Choosing operators to bound an observable: one C=S bond and one lone pair of the singlet [CH]OC=S

The singlet C₂H₂OS (SMILES [CH]OC=S, with its heavy atoms numbered from the left). Bond lengths in Å: C3–S 1.61. We keep 6 electrons in 5 delocalized RHF/6-31G orbitals, named by their main parts, and freeze the other 32. Filled in the mean field: 1 = σ(C3–S) + s(S), 2 = σ(C3–S) − s(S), 3 = π(C3–S). Empty: 4 = π*(C3–S), 5 = σ*(C3–S).

Let a_p and b_p remove an up and a down electron from orbital p, and E_pq = a_p†a_q + b_p†b_q. Then H = Σ h_pq E_pq + ½ Σ (pq|rs) (E_pq E_rs − δ_qr E_ps) is defined by these rounded integrals, with h_pq = h_qp and (pq|rs) = (qp|rs) = (rs|pq). Any others are set to zero. That can drop small repulsion integrals, apart from their mean field, which we add to h. With that and the rounding, this H is only a model of the active space. Energies are in millihartree.
h11 = −3274, h22 = −2650, h33 = −2406, h44 = −2111, h55 = −2125, h12 = −99, h15 = 139, h25 = −103, h34 = 91
(11|11) = 581, (11|22) = 446, (11|33) = 440, (11|44) = 426, (11|55) = 522, (22|22) = 496, (22|33) = 386, (22|44) = 365, (22|55) = 438, (33|33) = 401, (33|44) = 394, (33|55) = 412, (44|44) = 455, (44|55) = 429, (55|55) = 511
(12|12) = 96, (13|13) = 68, (14|14) = 28, (15|15) = 89, (23|23) = 34, (24|24) = 38, (25|25) = 88, (34|34) = 118, (35|35) = 22, (45|45) = 29
(11|12) = 74, (11|15) = −29, (11|25) = 62, (11|34) = −3, (22|12) = −28, (22|15) = −4, (22|25) = −31, (22|34) = −53, (33|12) = 20, (33|15) = −18, (33|25) = 30, (33|34) = −8, (44|12) = 58, (44|15) = 34, (44|25) = 70, (44|34) = 69, (55|12) = 65, (55|13) = 2, (55|15) = 8, (55|25) = 59, (55|34) = 21
(12|15) = 42, (12|25) = 78, (12|34) = 77, (13|14) = −12, (13|23) = −12, (13|24) = 42, (13|35) = −12, (13|45) = 33, (14|23) = 27, (14|24) = −6, (14|35) = 19, (14|45) = 8, (15|25) = 39, (15|34) = 66, (23|24) = −16, (23|35) = 10, (23|45) = 9, (24|35) = 3, (24|45) = 20, (25|34) = 67

E₀ is the lowest energy of this finite-basis H for 6 electrons with total spin 0. ⟨H⟩ is linear in the moments γ_pq = ⟨E_pq⟩ and Γ(pq|rs) = ⟨E_pq E_rs⟩ − δ_qr γ_ps, the spin-free one- and two-electron reduced density matrices (RDMs). As H is real, we can take the state to be real, with γ_pq = γ_qp and Γ(pq|rs) = Γ(rs|pq) = Γ(qp|sr). Minimizing ⟨H⟩ over all values of the moments that meet a chosen set of necessary conditions is a semidefinite program, and gives a lower bound (the variational 2-RDM method, or bootstrap).

Our operators are the excitations E_pq, the triplet excitations M_pq = √6 b_p†a_q, the singlet pairs S_pq = b_q a_p + b_p a_q, the triplet pairs T_pq = √6 a_q a_p, the hole pairs S† and T†, and c_p = √2 a_p and c†. The square roots only clear fractions. Averaging a state over all directions of its spin leaves γ and Γ unchanged, so we always do so, for trial states too. Then γ and Γ determine the averages of our operators' products. Normal ordering gives
⟨E_pq†E_rs⟩ = δ_pr γ_qs + Γ(qp|rs)
⟨S_pq†S_rs⟩ = Γ(pr|qs) + Γ(ps|qr)
⟨T_pq†T_rs⟩ = Γ(pr|qs) − Γ(ps|qr)
For holes, add 2δ_pq w_rs + 2δ_rs w_pq − δ_ps w_rq − δ_rq w_ps to each Γ(pq|rs), where w = δ − γ.

The N-representability conditions that we impose are:
- Sum rules, two for the number of electrons and one for the total spin: Σ γ_pp = 6, Σ_r Γ(pq|rr) = 5γ_pq and Σ_r Γ(pr|rq) = −γ_pq.
- Box bounds: 0 ≤ γ_pp ≤ 2, 0 ≤ Γ(pp|qq) ≤ 4, and any other γ is within ±1 and Γ within ±2.
- ⟨A†A⟩ ≥ 0 for each single operator A above.
- The square O†O has ⟨O†O⟩ ≥ 0 for every real combination O of the operators in a chosen basis, so that their moment matrix ⟨A†B⟩ is positive semidefinite. It has a block for each type of operator, and the constant 1 counts as type E. Complete blocks give the P (S, T), Q (S†, T†) and G (E, M) conditions.

This H is small enough to diagonalize, so we do that first. To make a trial state, we take the main kets of the exact lowest state, and optimize and round their amplitudes. This trial state, which we don't normalize, gives an upper bound. In its kets, pq creates the singlet pair a_p†b_q† + a_q†b_p†, and pp creates a_p†b_p†.
ψ = 100|11 22 33⟩ − 18|11 22 44⟩ + 5|11 22 34⟩ − 5|11 33 55⟩ − 4|11 25 34⟩ − 4|22 33 55⟩ − 3|11 33 44⟩ − 2|11 22 55⟩ + 2|11 44 55⟩ + 2|12 33 55⟩ + 2|13 22 45⟩ − 2|15 22 34⟩ + |11 23 45⟩ + |11 25 44⟩ − |12 44 55⟩ − |15 22 33⟩ + |22 44 55⟩
Its energy is U ≈ −10542.161, and its correlation energy, counted from its first ket, is 52. The orbitals hold 1.99, 1.98, 1.92, 0.08 and 0.02 electrons, each rounded separately. By the gap we mean U minus the lower bound, and by a gain or loss a rise or fall of the lower bound. We also solve with complete blocks beforehand, and use that bound and E₀ to judge our progress and decide when to stop.

We want to bound X = γ33 in the lowest state with this number and spin. It is the number of electrons in orbital 3, and is 1.919 in ψ. That lowest state has ⟨H⟩ ≤ U, so we add that to the conditions, and find the least and the greatest X that they allow. We start from 40 operators, add 11 by a greedy search for the energy's bound, and drop 3 that add little to it. That gives this basis:
Block E: E15, E21, E22, E25, E34, E43, E44, E51, E52
Block M: all but M11
Block S: all but S14 and S25
Block T†: T15†, T25†

We first find the interval that complete blocks allow, so that we can stop if ours gets nearly as narrow. At each step we look for single operators or groups of up to three that would rule out the solution at either end, and shortlist them by cheap estimates that use ψ. We try each candidate by solving for both ends again, and keep the one that narrows the interval most per operator. Those that we show or work through are picked afterwards: the winner, the best for each end and for the energy, and a sample that favours the better ones. We give each with the lowest eigenvalue that its block would have at each end's solution, and with what it would gain for the energy's own lower bound. The ends are rounded outwards, and their rises and falls follow from the rounded ends. Choices are made before rounding, and ties or very near ties are broken arbitrarily. Gains, losses and computed bounds follow from the rounded gaps, so a very small gain or loss shows as zero. Moments, matrix entries, weights and other diagnostics are each rounded from unrounded values, so they can disagree in the last digits, or show as zero when small. Numbers are computed in floating point unless they are called proved. Proved bounds are also rounded outwards, and the proof rounds U up. By the minimizer we mean the optimal moments, taken near their analytic centre if they aren't unique.

Step 1. Now 1.641 ≤ X ≤ 1.985, and the gap is 19.55. We try 25 candidates, and show 8.
The solution with the least X has Γ(34|34) = −0.66 (−0.34 in ψ; coefficient 118 in ⟨H⟩, counting every term with this moment), Γ(33|33) = 1.61 (1.90 in ψ), Γ(23|23) = −0.12 (0.01 in ψ; coefficient 34 in ⟨H⟩), γ22 = 1.95, γ33 = 1.64, γ44 = 0.40, Γ(22|22) = 1.94, Γ(24|24) = −0.19 and Γ(44|44) = 0.35. For O = S22† + 0.9 S33† + 0.5 S44†,
⟨O†O⟩ = [4 − 4γ22 + 2Γ(22|22)] + 0.81[4 − 4γ33 + 2Γ(33|33)] + 0.25[4 − 4γ44 + 2Γ(44|44)] + 3.6Γ(23|23) + 2Γ(24|24) + 1.8Γ(34|34) = 0.08 + 0.53 + 0.78 − 0.43 − 0.38 − 1.19 = −0.61, against 0.38 in ψ.
add | eigenvalue at the least X | at the greatest | rise of the least X | fall of the greatest | gain for the energy
E11 | −0.029 | −0.0060 | 0.011 | 0.000 | 0.80
E12 | −0.017 | −0.0090 | 0.010 | 0.001 | 0.71
E13, E31, E54 | −0.044 | −0.011 | 0.017 | 0.001 | 1.69
S13†, S45† | −0.020 | −0.0088 | 0.006 | 0.001 | 0.47
S22†, S33†, S44† | −0.30 | −0.0070 | 0.050 | 0.000 | 2.50
T13† | −0.00073 | −0.000014 | 0.000 | 0.000 | 0.00
T24† | −0.00030 | −0.000002 | 0.000 | 0.000 | 0.00
T34† | −0.044 | −0.0030 | 0.006 | 0.000 | 1.18
We keep S22†, S33† and S44†.

Step 2. Now 1.691 ≤ X ≤ 1.985, and the gap is 17.05. We try 22 candidates, and show 7.
The solution with the least X has Γ(34|34) = −0.63 (−0.34 in ψ; coefficient 118 in ⟨H⟩), Γ(33|33) = 1.66 (1.90 in ψ), Γ(13|13) = −0.067 (0.00 in ψ; coefficient 68 in ⟨H⟩), γ11 = 1.968, γ33 = 1.691, γ44 = 0.34, Γ(11|11) = 1.96, Γ(14|14) = −0.11 and Γ(44|44) = 0.30. For O = S11† + 0.9 S33† + 0.4 S44†,
⟨O†O⟩ = [4 − 4γ11 + 2Γ(11|11)] + 0.81[4 − 4γ33 + 2Γ(33|33)] + 0.16[4 − 4γ44 + 2Γ(44|44)] + 3.6Γ(13|13) + 1.6Γ(14|14) + 1.44Γ(34|34) = 0.05 + 0.45 + 0.52 − 0.24 − 0.18 − 0.91 = −0.31, against 0.23 in ψ.
add | at the least | at the greatest | rise | fall | energy
1 | −0.011 | −0.0027 | 0.004 | 0.001 | 0.53
E11, E12, E55 | −0.043 | −0.019 | 0.021 | 0.003 | 2.41
E55 | −0.0057 | −0.0014 | 0.001 | 0.001 | 0.53
S11† | −0.17 | −0.030 | 0.030 | 0.002 | 2.72
S11†, S55† | −0.20 | −0.057 | 0.050 | 0.005 | 5.29
S15† | −0.018 | −0.0048 | 0.005 | 0.000 | 0.43
S34† | −0.012 | −0.0048 | 0.000 | 0.000 | 0.17
We keep S11†, which puts a singlet pair into σ(C3–S) + s(S).

Step 3. Now 1.721 ≤ X ≤ 1.983, and the gap is 14.33. We try 22 candidates, and show 6.
The solution with the least X has Γ(25|25) = −0.19 (−0.10 in ψ; coefficient 88 in ⟨H⟩) and Γ(15|15) = −0.16 (−0.08 in ψ; coefficient 89 in ⟨H⟩). For A = S11†, B = S22† and C = S55†,
⟨A†A⟩ = 4 − 4γ11 + 2Γ(11|11) = 0.030
⟨A†B⟩ = 2Γ(12|12) = 0.003, ⟨B†B⟩ = 4 − 4γ22 + 2Γ(22|22) = 0.039
⟨A†C⟩ = 2Γ(15|15) = −0.32, ⟨B†C⟩ = 2Γ(25|25) = −0.38, ⟨C†C⟩ = 4 − 4γ55 + 2Γ(55|55) = 3.88
So O = A + B + 0.2C has ⟨O†O⟩ = −0.050, against 0.050 in ψ.
add | at the least | at the greatest | rise | fall | energy
E13, E32, E54 | −0.039 | −0.011 | 0.023 | 0.001 | 2.34
E35 | −0.000030 | −0.00015 | 0.000 | 0.000 | 0.00
E55 | −0.0071 | −0.0015 | 0.002 | 0.000 | 0.54
S12† | −0.085 | −0.0073 | 0.014 | 0.000 | 0.87
S15† | −0.020 | −0.0065 | 0.006 | 0.000 | 0.30
S55† | −0.052 | −0.031 | 0.020 | 0.003 | 2.57
We keep S55†, which puts a singlet pair into σ*(C3–S).

Step 4. Now 1.741 ≤ X ≤ 1.980, and the gap is 11.76. We try 24 candidates, and show 8.
The solution with the greatest X has Γ(11|44) = 0.04 (0.16 in ψ) and γ33 = 1.98 (1.92 in ψ). For A = T14† and B = T35†,
⟨A†A⟩ = 6 − 3γ11 − 3γ44 + Γ(11|44) − Γ(14|41) = 0.003
⟨A†B⟩ = Γ(13|45) − Γ(15|43) = −0.042, ⟨B†B⟩ = 6 − 3γ33 − 3γ55 + Γ(33|55) − Γ(35|53) = 0.04
So O = A + 0.6B has ⟨O†O⟩ = −0.033, against 0.038 in ψ.
add | at the least | at the greatest | rise | fall | energy
E12 | −0.0030 | −0.0060 | 0.000 | 0.001 | 0.09
E13, E53, E54 | −0.042 | −0.011 | 0.023 | 0.003 | 2.82
E13, E54 | −0.035 | −0.011 | 0.018 | 0.003 | 2.18
E33 | −0.0074 | −0.0029 | 0.001 | 0.001 | 0.23
E55 | −0.0072 | −0.0030 | 0.002 | 0.001 | 0.53
S12† | −0.076 | −0.0032 | 0.014 | 0.001 | 0.85
S12†, S34† | −0.11 | −0.010 | 0.026 | 0.001 | 1.34
T14†, T35† | −0.034 | −0.023 | 0.009 | 0.003 | 1.07
We keep S12†, which puts a singlet pair into σ(C3–S) + s(S) and σ(C3–S) − s(S).

Step 5. Now 1.755 ≤ X ≤ 1.979, and the gap is 10.91. We try 24 candidates, and show 10.
The solution with the least X has γ33 = 1.755 (1.92 in ψ), Γ(13|45) = −0.107 (−0.03 in ψ; coefficient 66 in ⟨H⟩), γ44 = 0.25, Γ(13|31) = −1.750 and Γ(45|54) = −0.01. For O = E13 + 0.4 E54,
⟨O†O⟩ = [γ33 + Γ(13|31)] + 0.16[γ44 + Γ(45|54)] + 0.8Γ(13|45) = 0.005 + 0.038 − 0.086 = −0.043, against 0.0028 in ψ.
add | at the least | at the greatest | rise | fall | energy
1 | −0.0080 | −0.0041 | 0.003 | 0.001 | 0.56
E12 | −0.00065 | −0.0058 | 0.000 | 0.000 | 0.02
E13 | −0.00039 | −0.000009 | 0.000 | 0.000 | 0.00
E13, E23, E54 | −0.042 | −0.014 | 0.025 | 0.003 | 2.66
E13, E53, E54 | −0.044 | −0.012 | 0.025 | 0.003 | 2.60
E13, E54 | −0.036 | −0.011 | 0.020 | 0.002 | 2.05
S34† | −0.066 | −0.0077 | 0.012 | 0.000 | 0.49
T12† | −0.018 | −0.0035 | 0.002 | 0.000 | 0.24
T14†, T24†, T35† | −0.035 | −0.027 | 0.014 | 0.003 | 1.68
T14†, T35† | −0.034 | −0.024 | 0.014 | 0.003 | 1.49
We keep S34†, which puts a singlet pair into π(C3–S) and π*(C3–S).

Step 6. Now 1.767 ≤ X ≤ 1.979, and the gap is 10.42. We try 22 candidates, and show 8.
The solution with the greatest X has Γ(11|44) = 0.04 (0.16 in ψ) and γ33 = 1.98 (1.92 in ψ). For A = T14† and B = T35†,
⟨A†A⟩ = 6 − 3γ11 − 3γ44 + Γ(11|44) − Γ(14|41) = 0.006
⟨A†B⟩ = Γ(13|45) − Γ(15|43) = −0.042, ⟨B†B⟩ = 6 − 3γ33 − 3γ55 + Γ(33|55) − Γ(35|53) = 0.05
So O = A + 0.6B has ⟨O†O⟩ = −0.026, against 0.038 in ψ.
add | at the least | at the greatest | rise | fall | energy
E11 | −0.025 | −0.010 | 0.006 | 0.001 | 0.69
E35 | −0.00048 | −0.00035 | 0.000 | 0.000 | 0.00
S25 | −0.0066 | −0.0046 | 0.000 | 0.000 | 0.04
S15† | −0.013 | −0.0090 | 0.005 | 0.001 | 0.74
S25† | −0.0092 | −0.0069 | 0.002 | 0.001 | 0.29
T12† | −0.015 | −0.0056 | 0.001 | 0.000 | 0.19
T14†, T23†, T35† | −0.033 | −0.026 | 0.011 | 0.003 | 1.54
T14†, T35† | −0.033 | −0.021 | 0.011 | 0.003 | 1.25
We keep E11, which counts the electrons in σ(C3–S) + s(S).

Step 7. Now 1.773 ≤ X ≤ 1.978, and the gap is 9.73. We try 23 candidates, and show 7.
The solution with the least X has γ44 = 0.23 (0.08 in ψ). For A = S15†, B = S34†, C = S22† and D = S44†,
⟨A†A⟩ = 2 − γ11 − γ55 + Γ(11|55) + Γ(15|51) = 0.002
⟨A†B⟩ = Γ(13|54) + Γ(14|53) = −0.0100, ⟨B†B⟩ = 2 − γ33 − γ44 + Γ(33|44) + Γ(34|43) = 0.053
⟨A†C⟩ = 2Γ(12|52) = −0.014, ⟨B†C⟩ = 2Γ(23|24) = 0.007, ⟨C†C⟩ = 4 − 4γ22 + 2Γ(22|22) = 0.039
⟨A†D⟩ = 2Γ(14|54) = 0.006, ⟨B†D⟩ = −2γ34 + 2Γ(34|44) = −0.390, ⟨C†D⟩ = 2Γ(24|24) = −0.13, ⟨D†D⟩ = 4 − 4γ44 + 2Γ(44|44) = 3.47
So O = A + 0.7B + 0.4C + 0.1D has ⟨O†O⟩ = −0.016, against 0.026 in ψ.
add | at the least | at the greatest | rise | fall | energy
E31, E32, E45 | −0.027 | −0.012 | 0.014 | 0.003 | 1.89
S14 | −0.0021 | −0.0021 | 0.000 | 0.000 | 0.06
S25 | −0.0057 | −0.0046 | 0.001 | 0.000 | 0.05
S13†, S24†, S45† | −0.015 | −0.0087 | 0.008 | 0.002 | 0.82
S15† | −0.013 | −0.0083 | 0.008 | 0.001 | 0.87
T14† | −0.0010 | −0.000015 | 0.000 | 0.000 | 0.00
T14†, T35† | −0.030 | −0.019 | 0.009 | 0.003 | 1.02
We keep S15†, which puts a singlet pair into σ(C3–S) + s(S) and σ*(C3–S).

Step 8. Now 1.781 ≤ X ≤ 1.977, and the gap is 8.86. We try 24 candidates, and show 7.
The solution with the greatest X has Γ(13|31) = −1.97 (−1.91 in ψ; coefficient 68 in ⟨H⟩) and Γ(23|32) = −1.96 (−1.91 in ψ; coefficient 34 in ⟨H⟩). For A = E45, B = E31 and C = E32,
⟨A†A⟩ = γ55 + Γ(45|54) = 0.021
⟨A†B⟩ = Γ(13|45) = −0.024, ⟨B†B⟩ = γ11 + Γ(13|31) = 0.022
⟨A†C⟩ = Γ(23|45) = −0.022, ⟨B†C⟩ = γ12 + Γ(13|32) = −0.001, ⟨C†C⟩ = γ22 + Γ(23|32) = 0.024
So O = A + 0.7B + 0.6C has ⟨O†O⟩ = −0.020, against 0.022 in ψ.
add | at the least | at the greatest | rise | fall | energy
1 | −0.00050 | −0.00046 | 0.001 | 0.001 | 0.06
E24 | −0.0011 | −0.000030 | 0.000 | 0.000 | 0.01
E24, E31, E45 | −0.052 | −0.0043 | 0.007 | 0.001 | 0.31
E31, E32, E45 | −0.022 | −0.011 | 0.014 | 0.003 | 1.58
E45 | −0.000052 | −0.00010 | 0.000 | 0.000 | 0.01
T12†, T34† | −0.18 | −0.0091 | 0.009 | 0.001 | 0.53
T14†, T23†, T35† | −0.028 | −0.021 | 0.009 | 0.003 | 0.95
We keep E31, E32 and E45.

Step 9. Now 1.795 ≤ X ≤ 1.974, and the gap is 7.28. We try 22 candidates, and show 7.
The solution with the least X has Γ(14|41) = −0.200 (−0.08 in ψ; coefficient 28 in ⟨H⟩), Γ(14|23) = 0.067 (0.00 in ψ; coefficient 54 in ⟨H⟩), γ22 = 1.97, γ44 = 0.211, γ55 = 0.03, Γ(14|54) = 0.004, Γ(23|32) = −1.77, Γ(23|45) = −0.051 and Γ(45|54) = 0.00. For O = E14 − 0.4 E32 − 0.4 E45,
⟨O†O⟩ = [γ44 + Γ(14|41)] + 0.16[γ22 + Γ(23|32)] + 0.16[γ55 + Γ(45|54)] − 0.8Γ(14|23) − 0.8Γ(14|54) + 0.32Γ(23|45) = 0.011 + 0.032 + 0.005 − 0.054 − 0.003 − 0.016 = −0.025, against 0.0077 in ψ.
add | at the least | at the greatest | rise | fall | energy
E14 | −0.024 | −0.0049 | 0.004 | 0.000 | 0.19
E14, E24, E35 | −0.035 | −0.016 | 0.010 | 0.004 | 1.10
E24, E35 | −0.033 | −0.013 | 0.008 | 0.003 | 0.79
E35 | −0.013 | −0.0061 | 0.003 | 0.000 | 0.30
E41 | −0.0063 | −0.00080 | 0.006 | 0.000 | 0.41
S14 | −0.0011 | −0.00053 | 0.000 | 0.000 | 0.00
S13†, S45† | −0.011 | −0.0070 | 0.006 | 0.001 | 0.54
We keep E41, which moves an electron from σ(C3–S) + s(S) to π*(C3–S).

Step 10. Now 1.801 ≤ X ≤ 1.974, and the gap is 6.87. We try 23 candidates, and show 6.
The solution with the least X has Γ(11|33) = 3.59 (3.83 in ψ). For A = S13†, B = S35† and C = S45†,
⟨A†A⟩ = 2 − γ11 − γ33 + Γ(11|33) + Γ(13|31) = 0.012
⟨A†B⟩ = −γ15 + Γ(13|35) + Γ(15|33) = 0.028, ⟨B†B⟩ = 2 − γ33 − γ55 + Γ(33|55) + Γ(35|53) = 0.17
⟨A†C⟩ = Γ(14|35) + Γ(15|34) = −0.200, ⟨B†C⟩ = −γ34 + Γ(34|55) + Γ(35|54) = −0.12, ⟨C†C⟩ = 2 − γ44 − γ55 + Γ(44|55) + Γ(45|54) = 1.80
So O = A − 0.1B + 0.1C has ⟨O†O⟩ = −0.012, against 0.0042 in ψ.
add | at the least | at the greatest | rise | fall | energy
E14, E24, E35 | −0.032 | −0.018 | 0.012 | 0.005 | 1.16
E14, E35 | −0.023 | −0.0093 | 0.010 | 0.002 | 0.53
E24, E35 | −0.031 | −0.015 | 0.009 | 0.004 | 0.91
E54 | −0.00048 | −0.00038 | 0.001 | 0.000 | 0.09
S13†, S35†, S45† | −0.012 | −0.0070 | 0.007 | 0.002 | 0.53
S13†, S45† | −0.010 | −0.0068 | 0.005 | 0.002 | 0.45
We keep E24 and E35.

Step 11. Now 1.810 ≤ X ≤ 1.970, and the gap is 5.96. We try 22 candidates, and show 10.
The solution with the least X has Γ(24|42) = −0.19 (−0.08 in ψ; coefficient 38 in ⟨H⟩). For A = E24, B = E31, C = E54 and D = E32,
⟨A†A⟩ = γ44 + Γ(24|42) = 0.00133
⟨A†B⟩ = Γ(13|24) = −0.0133, ⟨B†B⟩ = γ11 + Γ(13|31) = 0.189
⟨A†C⟩ = Γ(24|45) = 0.0117, ⟨B†C⟩ = Γ(13|54) = −0.012, ⟨C†C⟩ = γ44 + Γ(45|54) = 0.20
⟨A†D⟩ = Γ(23|24) = 0.0076, ⟨B†D⟩ = γ12 + Γ(13|32) = 0.002, ⟨C†D⟩ = Γ(23|54) = −0.014, ⟨D†D⟩ = γ22 + Γ(23|32) = 0.19
So O = A + 0.07B − 0.06C − 0.05D has ⟨O†O⟩ = −0.00057, against 0.0044 in ψ.
add | at the least | at the greatest | rise | fall | energy
E13, E53, E54 | −0.016 | −0.0052 | 0.012 | 0.002 | 0.84
E14 | −0.0090 | −0.0081 | 0.003 | 0.001 | 0.25
E42 | −0.0089 | −0.0037 | 0.007 | 0.001 | 0.55
E53 | −0.0038 | −0.00060 | 0.001 | 0.000 | 0.09
E54 | −0.0014 | −0.000007 | 0.001 | 0.000 | 0.04
S14 | 0 | −0.00021 | 0.000 | 0.000 | 0.00
S13†, S14†, S45† | −0.010 | −0.0053 | 0.004 | 0.001 | 0.35
S25† | −0.0035 | −0.0022 | 0.001 | 0.000 | 0.17
T12† | −0.00043 | −0.0013 | 0.000 | 0.000 | 0.00
T34† | −0.021 | −0.0052 | 0.004 | 0.000 | 0.33
We keep E42, which moves an electron from σ(C3–S) − s(S) to π*(C3–S).

Step 12. Now 1.817 ≤ X ≤ 1.969, and the gap is 5.41. We try 22 candidates, and show 7.
The solution with the least X has γ33 = 1.818 (1.92 in ψ), γ44 = 0.18, Γ(13|31) = −1.807, Γ(13|45) = −0.062 and Γ(45|54) = 0.00. For O = E13 + 0.3 E54,
⟨O†O⟩ = [γ33 + Γ(13|31)] + 0.09[γ44 + Γ(45|54)] + 0.6Γ(13|45) = 0.0110 + 0.0162 − 0.0372 = −0.0100, against 0.0023 in ψ.
add | at the least | at the greatest | rise | fall | energy
E13 | −0.0074 | −0.00054 | 0.004 | 0.000 | 0.08
E13, E54 | −0.015 | −0.0065 | 0.010 | 0.002 | 0.67
E14 | −0.0081 | −0.0075 | 0.002 | 0.001 | 0.12
S25 | −0.0021 | −0.0022 | 0.001 | 0.000 | 0.02
S14†, S23† | −0.0041 | −0.00020 | 0.001 | 0.000 | 0.06
T12† | −0.00026 | −0.0016 | 0.000 | 0.000 | 0.00
T34† | −0.020 | −0.0049 | 0.004 | 0.000 | 0.22
We keep E13 and E54.

Step 13. Now 1.8275 ≤ X ≤ 1.9666, and the gap is 4.74. We try 23 candidates, and show 7.
The solution with the least X has γ33 = 1.83 (1.92 in ψ). For A = E13, B = E54 and C = E53,
⟨A†A⟩ = γ33 + Γ(13|31) = 0.0159
⟨A†B⟩ = Γ(13|45) = −0.0530, ⟨B†B⟩ = γ44 + Γ(45|54) = 0.178
⟨A†C⟩ = Γ(13|35) = 0.040, ⟨B†C⟩ = γ34 + Γ(35|54) = 0.12, ⟨C†C⟩ = γ33 + Γ(35|53) = 1.80
So O = A + 0.3B − 0.04C has ⟨O†O⟩ = −0.0031, against 0.0016 in ψ.
add | at the least | at the greatest | rise | fall | energy
E12 | −0.0037 | −0.0018 | 0.0037 | 0.0005 | 0.18
E14 | −0.0052 | −0.0070 | 0.0014 | 0.0018 | 0.15
E14, E23, E53 | −0.010 | −0.0072 | 0.0045 | 0.0023 | 0.29
E53 | −0.0048 | −0.0011 | 0.0018 | 0.0003 | 0.10
S13† | −0.000004 | −0.000002 | 0.0000 | 0.0000 | 0.00
T12† | −0.00054 | −0.0010 | 0.0001 | 0.0000 | 0.00
T34† | −0.0088 | −0.0026 | 0.0018 | 0.0003 | 0.18
We keep E12, which moves an electron from σ(C3–S) − s(S) to σ(C3–S) + s(S).

Step 14. Now 1.8312 ≤ X ≤ 1.9661, and the gap is 4.56. We try 19 candidates, and show 8.
The solution with the least X has γ33 = 1.83 (1.92 in ψ). For A = E13, B = E54 and C = E53,
⟨A†A⟩ = γ33 + Γ(13|31) = 0.0152
⟨A†B⟩ = Γ(13|45) = −0.0511, ⟨B†B⟩ = γ44 + Γ(45|54) = 0.173
⟨A†C⟩ = Γ(13|35) = 0.040, ⟨B†C⟩ = γ34 + Γ(35|54) = 0.12, ⟨C†C⟩ = γ33 + Γ(35|53) = 1.80
So O = A + 0.3B − 0.04C has ⟨O†O⟩ = −0.0031, against 0.0016 in ψ.
add | at the least | at the greatest | rise | fall | energy
E14 | −0.0046 | −0.0068 | 0.0010 | 0.0016 | 0.12
E23 | −0.0011 | −0.0012 | 0.0004 | 0.0002 | 0.02
E33, E55 | −0.0068 | −0.0038 | 0.0019 | 0.0008 | 0.22
E53 | −0.0045 | −0.0016 | 0.0025 | 0.0004 | 0.15
E55 | −0.0015 | −0.0018 | 0.0007 | 0.0006 | 0.10
S13†, S23†, S24† | −0.00014 | −0.0033 | 0.0000 | 0.0004 | 0.01
S25† | −0.0038 | −0.00058 | 0.0015 | 0.0000 | 0.04
T34† | −0.010 | −0.0034 | 0.0021 | 0.0007 | 0.25
We keep E53, which moves an electron from π(C3–S) to σ*(C3–S).

Step 15. Now 1.8337 ≤ X ≤ 1.9657, and the gap is 4.41. We try 18 candidates, and show 9.
The solution with the least X has γ44 = 0.17 (0.08 in ψ). For A = T34† and B = T15†,
⟨A†A⟩ = 6 − 3γ33 − 3γ44 + Γ(33|44) − Γ(34|43) = 0
⟨A†B⟩ = Γ(13|54) − Γ(14|53) = −0.008, ⟨B†B⟩ = 6 − 3γ11 − 3γ55 + Γ(11|55) − Γ(15|51) = 0.001
So O = A + 0.9B has ⟨O†O⟩ = −0.014, against 0.0029 in ψ.
add | at the least | at the greatest | rise | fall | energy
E14 | −0.0035 | −0.0066 | 0.0009 | 0.0017 | 0.11
E23 | −0.0027 | −0.0010 | 0.0013 | 0.0002 | 0.04
E33 | −0.0013 | −0.0011 | 0.0006 | 0.0002 | 0.06
E33, E55 | −0.0082 | −0.0042 | 0.0036 | 0.0012 | 0.35
S13† | −0.000002 | −0.000001 | 0.0000 | 0.0000 | 0.00
S13†, S23†, S35† | −0.000082 | −0.0018 | 0.0000 | 0.0002 | 0.00
S13†, S45† | −0.0013 | −0.00021 | 0.0004 | 0.0000 | 0.00
S25† | −0.0038 | −0.00024 | 0.0011 | 0.0000 | 0.02
T34† | −0.011 | −0.0027 | 0.0029 | 0.0006 | 0.28
We keep T34†, which puts a triplet pair into π(C3–S) and π*(C3–S).

Step 16. Now 1.8366 ≤ X ≤ 1.9651, and the gap is 4.13. We try 22 candidates, and show 9.
The solution with the least X has Γ(14|41) = −0.17 (−0.08 in ψ; coefficient 28 in ⟨H⟩). For A = E14, B = E35 and C = E24,
⟨A†A⟩ = γ44 + Γ(14|41) = 0
⟨A†B⟩ = Γ(14|53) = −0.0045, ⟨B†B⟩ = γ55 + Γ(35|53) = 0.002
⟨A†C⟩ = Γ(14|42) = −0.003, ⟨B†C⟩ = Γ(24|53) = −0.003, ⟨C†C⟩ = γ44 + Γ(24|42) = 0.007
So O = A + 0.8B + 0.5C has ⟨O†O⟩ = −0.010, against 0.0024 in ψ.
add | at the least | at the greatest | rise | fall | energy
E14 | −0.0066 | −0.0074 | 0.0033 | 0.0034 | 0.41
E55 | −0.0025 | −0.0025 | 0.0017 | 0.0011 | 0.21
S13†, S23† | −0.0012 | −0.0025 | 0.0002 | 0.0006 | 0.06
S13†, S23†, S24† | −0.0024 | −0.0043 | 0.0004 | 0.0008 | 0.07
S14† | −0.000034 | −0.000024 | 0.0000 | 0.0000 | 0.00
S14†, S23† | −0.0020 | −0.00076 | 0.0005 | 0.0001 | 0.03
S23† | −0.000004 | −0.000002 | 0.0000 | 0.0000 | 0.00
S24† | −0.000013 | 0 | 0.0000 | 0.0000 | 0.00
T12† | −0.0049 | −0.0031 | 0.0006 | 0.0003 | 0.07
We keep E14, which moves an electron from π*(C3–S) to σ(C3–S) + s(S).

Step 17. Now 1.8399 ≤ X ≤ 1.9617, and the gap is 3.72. We try 18 candidates, and show 6.
The solution with the greatest X has γ33 = 1.96 (1.92 in ψ) and Γ(23|32) = −1.95 (−1.91 in ψ; coefficient 34 in ⟨H⟩). For A = S23†, B = S13† and C = S24†,
⟨A†A⟩ = 2 − γ22 − γ33 + Γ(22|33) + Γ(23|32) = 0.0066
⟨A†B⟩ = −γ12 + Γ(12|33) + Γ(13|32) = 0.0086, ⟨B†B⟩ = 2 − γ11 − γ33 + Γ(11|33) + Γ(13|31) = 0.0092
⟨A†C⟩ = −γ34 + Γ(22|34) + Γ(23|42) = 0.0024, ⟨B†C⟩ = Γ(12|34) + Γ(14|32) = 0.0001, ⟨C†C⟩ = 2 − γ22 − γ44 + Γ(22|44) + Γ(24|42) = 0.008
So O = A − 0.8B − 0.2C has ⟨O†O⟩ = −0.0019, against 0.00080 in ψ.
add | at the least | at the greatest | rise | fall | energy
E33 | −0.0010 | −0.0011 | 0.0005 | 0.0003 | 0.05
E55 | −0.0028 | −0.0025 | 0.0017 | 0.0011 | 0.16
S25 | −0.0029 | −0.00019 | 0.0005 | 0.0000 | 0.03
S13†, S23†, S24† | −0.00019 | −0.0011 | 0.0000 | 0.0001 | 0.01
S14† | −0.000005 | −0.000001 | 0.0000 | 0.0000 | 0.00
S23† | −0.000003 | −0.000001 | 0.0000 | 0.0000 | 0.00
We keep E55, which counts the electrons in σ*(C3–S).

We have added 23 operators. We stop here to keep the program small. A greedy search for the energy's bound, in which we allow larger groups, would have added the constant, E12, E13, E14, E23, E24, E31, E32, E33, E35, E41, E42, E45, E53, E54, S11†, S12†, S22†, S33†, S34†, S44†, S55† and T34† instead.
basis | least X | greatest X | energy's gap
chosen for X | 1.841 | 1.961 | 3.56
chosen for the energy | 1.843 | 1.961 | 3.34
complete | 1.852 | 1.958 | 2.768

For a proof, we bound H + fX from below with our basis, where 1/|f| is about the multiplier of the energy condition at each end. The certificates, rounded to rational numbers and verified in exact arithmetic, prove that in every state with this number and spin:
⟨H⟩ + 86X ≥ −10383.78, so ⟨H⟩ ≤ −10542.16 gives X ≥ 1.841.
⟨H⟩ − 190X ≥ −10914.68, so ⟨H⟩ ≤ −10542.16 gives X ≤ 1.961.
So we have proved 1.841 ≤ X ≤ 1.961 in the lowest state of this H with this number and spin. The exact state from our earlier diagonalization has X ≈ 1.919.